CO¹³⁺ at a bond length of 0.25: a lower bound from the local energy, built term by term

An electron moves around two fixed nuclei on the z axis: A, of charge 8, at z = −0.125, and B, of charge 6, at z = 0.125. Its distances are a from A and b from B. E is the ground-state energy. In atomic units, without the constant Coulomb energy between A and B,
  H = −∇²/2 + V, with V = −8/a − 6/b.
A large variational calculation gives E ≈ −58.4606 (computed), and the continuum starts at 0. The task is to prove a lower bound without a basis set.

Use the prolate spheroidal coordinates λ = 4(a + b) and μ = 4(a − b), and let p = λ² − μ², so that λ ≥ 1, −1 ≤ μ ≤ 1 and V = 16μ/p − 112λ/p. The lowest state is unique and has no nodes, so it is a function of λ and μ. With Δ = ∇²,
  |∇λ|² = 64(λ² − 1)/p, |∇μ|² = 64(1 − μ²)/p, ∇λ·∇μ = 0, Δλ = 128λ/p, Δμ = −128μ/p.

The local energy of φ = exp(−S) is
  W = Hφ/φ = V + ΔS/2 − |∇S|²/2.
For any state ψ of this form, integration by parts gives ⟨ψ|H − W|ψ⟩ = ∫|∇ψ − ψ∇φ/φ|²/2 ≥ 0, so E ≥ inf W (Barta's inequality). Here S must be finite inside the region. It may have cusps, but no kink across a surface, which would add a delta function to W. W is concave in the coefficients of S, so optimizing them is a convex problem with one constraint for each configuration, and only a few constraints are active. Adding a multiple of f to S changes W at the rate Δf/2 − ∇S·∇f. It can raise the best bound by at most its coefficient times the sum of these rates, weighted by the active constraints' Lagrange multipliers. Limits are for ε → 0⁺. Where W diverges, the constraint is that its leading coefficient is not negative, and the rates are those of that coefficient. The rates use the printed coefficients. Multipliers and optimized values are only computed. The multipliers add up to 1, apart from those where W diverges, and negligible ones are left out. “Proved” means that W ≥ the bound, with its denominators cleared, was verified rigorously for all configurations by Bernstein subdivision. Proved bounds are rounded down, and the gaps and their percentages come from the bounds and E as printed.

Start with S = αλ + βμ, for which
  W = −32α²(λ² − 1)/p − 32β²(1 − μ²)/p + 16(4α − 7)λ/p + 16(1 − 4β)μ/p.
With β = 0.25 and α = 1.75, E ≥ −98 is proved, which leaves a gap of 40 to the computed E.
At the optimum, the active constraints are:
  (1) λ = 3, μ = 1 (on the axis, 0.25 from B): W = −32α² + 24α − 8β − 40, multiplier 1
  (2) λ = 1, μ = ε − 1 (at A): εW → 32α + 32β − 64, multiplier 1.5
  (3) λ = 1 + ε, μ = 1 (at B): εW → 32α − 32β − 48, multiplier 1.2
Constraint (1) lies on μ = 1, where
  W = −32α² + 16(1 − 4β)/(λ² − 1) + 16(4α − 7)λ/(λ² − 1).

Each new term comes from a scan of simple ones, with constants sized from the variational wave function. Every candidate in turn is added, with all the coefficients roughly optimized, and one is picked by how much of the gap it closes, with a penalty for a long Δf. The other candidates shown are sampled afterwards, favouring those that gain, but leaving out any that beat it or nearly tie. Pairs of the candidates shown are tried too, though some may be skipped. A pair is kept only if it looks clearly better than those tried that include the term picked and have no tiny coefficient. The search also tries dropping a term that it added earlier, or changing any constant in it. These tries are reported only when they are adopted.

Round 1. About 25 candidates are tried for a term γf, including these:
  f = μ⁴/λ², Δf = 384(2μ²/λ² − μ⁴/λ⁴ − 3μ⁴/λ²)/p.
  f = ln(4 − μ), Δf = (128μ/(4 − μ) − 64(1 − μ²)/(4 − μ)²)/p.
  f = μ/λ, Δf = −128(μ/λ³ + μ/λ)/p.
  f = ln(5 + λ + μ), Δf = (128(λ − μ)/(5 + λ + μ) + 64(μ² − λ²)/(5 + λ + μ)²)/p.
  f = λμ², Δf = 128(λ − 2λμ²)/p.
  f = λμ, Δf = 0.
With all the coefficients optimized again:
  f | rates at (1), (2), (3) | weighted sum | best γ | bound
  μ⁴/λ² | 5.3, −190, −190 | −510 | −0.29 | −76
  ln(4 − μ) | 2.7, −6.4, 11 | 6.3 | 10 | −60
  μ/λ | 9.5, 64, −64 | 29 | no gain (meaning under about 1% of what is left to gain)
  ln(5 + λ + μ) | −11, 13, 0 | 8.5 | no gain
  λμ² | −140, −32, −32 | −230 | −0.38 | −71
  λμ | −110, 0, 0 | −110 | no gain
Keep ln(4 − μ), so that S = αλ + βμ + γ ln(4 − μ).
With γ = 10, β = 2.81 and α = 1.24, E ≥ −60.35 is proved, which leaves a gap of 1.9.
At the optimum, the active constraints are:
  (1) λ = 1.48, μ = 0.54 (0.12 from B): multiplier 0.56
  (2) λ = 1.48, μ = −0.78 (0.088 from A): multiplier 0.44

Round 2. About 20 candidates are tried for a term δf, including these:
  f = ln(λ), Δf = 64(1/λ² + 1)/p.
  f = λμ².
  f = μ/λ.
  f = λ/(2 + λ), Δf = 256(1 + 2λ)/((2 + λ)³(λ² − μ²)).
  f = μ², Δf = 128(1 − 3μ²)/p.
  f = 1/λ², Δf = 128(1/λ² − 3/λ⁴)/p.
With all the coefficients optimized again:
  f | rates at (1), (2) | weighted sum | best δ | bound
  ln(λ) | −9.1, −11 | −9.9 | −0.098 | −59.43
  λμ² | 9.3, −23 | −4.9 | −0.046 | −60.24
  μ/λ | −4.4, 2.1 | −1.5 | no gain
  λ/(2 + λ) | −1.9, −2.3 | −2.1 | −0.52 | −59.26
  μ² | 6.3, −16 | −3.5 | −0.061 | −60.24
  1/λ² | 25, 30 | 27 | 0.024 | −59.76
Keep λ/(2 + λ), so that S = αλ + βμ + γ ln(4 − μ) + δλ/(2 + λ).
With δ = −0.52, γ = 10, β = 2.805 and α = 1.327, E ≥ −59.3 is proved, which leaves a gap of 0.84.
At the optimum, the active constraints are:
  (1) λ = 1.85, μ = −0.78 (0.13 from A): multiplier 0.73
  (2) λ = 1.05, μ = 0.53 (0.065 from B): multiplier 0.25
  (3) λ = 1.06, μ = −0.8 (0.033 from A): multiplier 0.02

Round 3. About 19 candidates are tried for a term ηf, including these:
  f = 1/λ².
  f = λμ².
  f = μ².
  f = ln(1.5 − μ), Δf = (128μ/(1.5 − μ) − 64(1 − μ²)/(1.5 − μ)²)/p.
  f = μ³, Δf = 384(μ − 2μ³)/p.
  f = ln(2 − μ), Δf = (128μ/(2 − μ) − 64(1 − μ²)/(2 − μ)²)/p.
With all the coefficients optimized again:
  f | rates at (1), (2), (3) | weighted sum | best η | bound
  1/λ² | 22.7, −105, −163 | −13 | no gain
  λμ² | −33, 38, 6.3 | −14 | no gain
  μ² | −8.9, 17, −67 | −3.6 | −0.063 | −59.16
  ln(1.5 − μ) | −5.9, 8.4, −36 | −2.9 | −0.19 | −58.88
  μ³ | −0.052, 58, 23 | 15 | 0.0066 | −59.22
  ln(2 − μ) | −4.7, 12, −29 | −1.0 | −0.77 | −58.95
Some of their pairs, including the one that looked best, as ηf + ζg:
  f | g | best η, ζ | bound
  μ² | ln(1.5 − μ) | 0.090, −0.32 | −58.78
  μ² | μ³ | −0.70, −0.10 | −58.57
  ln(1.5 − μ) | μ³ | −0.32, −0.015 | −58.74
Keep μ² and μ³, so that S = αλ + βμ + γ ln(4 − μ) + δλ/(2 + λ) + ημ² + ζμ³.
With ζ = −0.1, η = −0.694, δ = −0.534, γ = −12.54, β = −2.7953 and α = 1.318, E ≥ −58.566 is proved, which leaves a gap of 0.11.
At the optimum, the active constraints are:
  (1) λ = 1.86, μ = −0.41 (0.18 from A): multiplier 0.523
  (2) λ = 1.05, μ = −0.41 (0.080 from A): multiplier 0.16
  (3) λ = 1.85, μ = 0.71 (0.14 from B): multiplier 0.14
  (4) λ = 1.85, μ = −1 (on the axis, 0.11 from A): multiplier 0.11
  (5) λ = 1.06, μ = 0.72 (0.043 from B): multiplier 0.06
  (6) λ = 1.05, μ = −1 (on the axis, 0.0063 from A): multiplier 0.007
Constraint (4) lies on μ = −1, where
  W = 64δλ/((2 + λ)(λ² − 1)) − 64δ/(2 + λ)² − 64δλ²/((2 + λ)²(λ² − 1)) + 64δλ/(2 + λ)³ + 16(20β − 4γ + 60ζ − 40η − 5)/(5(λ² − 1)) + 16(4α − 7)λ/(λ² − 1) − 32(α + δ/(2 + λ) − δλ/(2 + λ)²)².

Round 4. About 15 candidates are tried for a term κf, including these:
  f = μ²/(0.3 + μ²), Δf = (128(1 − 3μ²)/(0.3 + μ²) + 128(7μ⁴ − 5μ²)/(0.3 + μ²)² + 512(μ⁴ − μ⁶)/(0.3 + μ²)³)/p.
  f = ln(0.5 + λ + μ), Δf = (128(λ − μ)/(0.5 + λ + μ) + 64(μ² − λ²)/(0.5 + λ + μ)²)/p.
  f = μ/λ.
  f = 1/λ².
  f = ln(5 + λ − μ), Δf = (128(λ + μ)/(5 + λ − μ) + 64(μ² − λ²)/(5 + λ − μ)²)/p.
  f = λ/(0.5 + λ), Δf = 256(2 + λ)/((1 + 2λ)³(λ² − μ²)).
With all the coefficients optimized again:
  f | rates at (1), (2), (3), (4), (5), (6) | weighted sum | best κ | bound
  μ²/(0.3 + μ²) | −8.3, −29, −17, −9.4, −80, −220 | −19 | −0.0018 | −58.537
  ln(0.5 + λ + μ) | −21, 27, −16, −21, 5.5, 2100 | 3.8 | no gain
  μ/λ | −6.47, 17.1, 3.56, −4.85, −120, 1060 | −0.46 | no gain
  1/λ² | 19, −92, 22, 26, −130, −840 | −13 | −0.00046 | −58.563
  ln(5 + λ − μ) | −3.66, 9.71, −2.70, −7.82, 30.0, −7.14 | 0.15 | no gain
  λ/(0.5 + λ) | −3.9, 12, −4.4, −5.3, 18, 110 | 0.53 | 0.019 | −58.562
Keep μ²/(0.3 + μ²), so that S = αλ + βμ + γ ln(4 − μ) + δλ/(2 + λ) + ημ² + ζμ³ + κμ²/(0.3 + μ²).
With κ = −0.0018, ζ = −0.09, η = −0.634, δ = −0.535, γ = −10.69, β = −2.3355 and α = 1.3178, E ≥ −58.542 is proved, which leaves a gap of 0.081.
The search went further, but those steps are left out, as each gained little or was not proved.

In all, S = 1.3178λ − 2.3355μ − 10.69 ln(4 − μ) − 0.535λ/(2 + λ) − 0.634μ² − 0.09μ³ − 0.0018μ²/(0.3 + μ²)
gives E ≥ −58.542. The gap is 0.21% of the first one, and 0.14% of the binding energy. Optimized, all the terms give −58.537, and leaving out one that was added earlier would give:
  without ln(4 − μ): −58.74
  without λ/(2 + λ): −59.62
  without μ²: −58.96
  without μ³: −58.91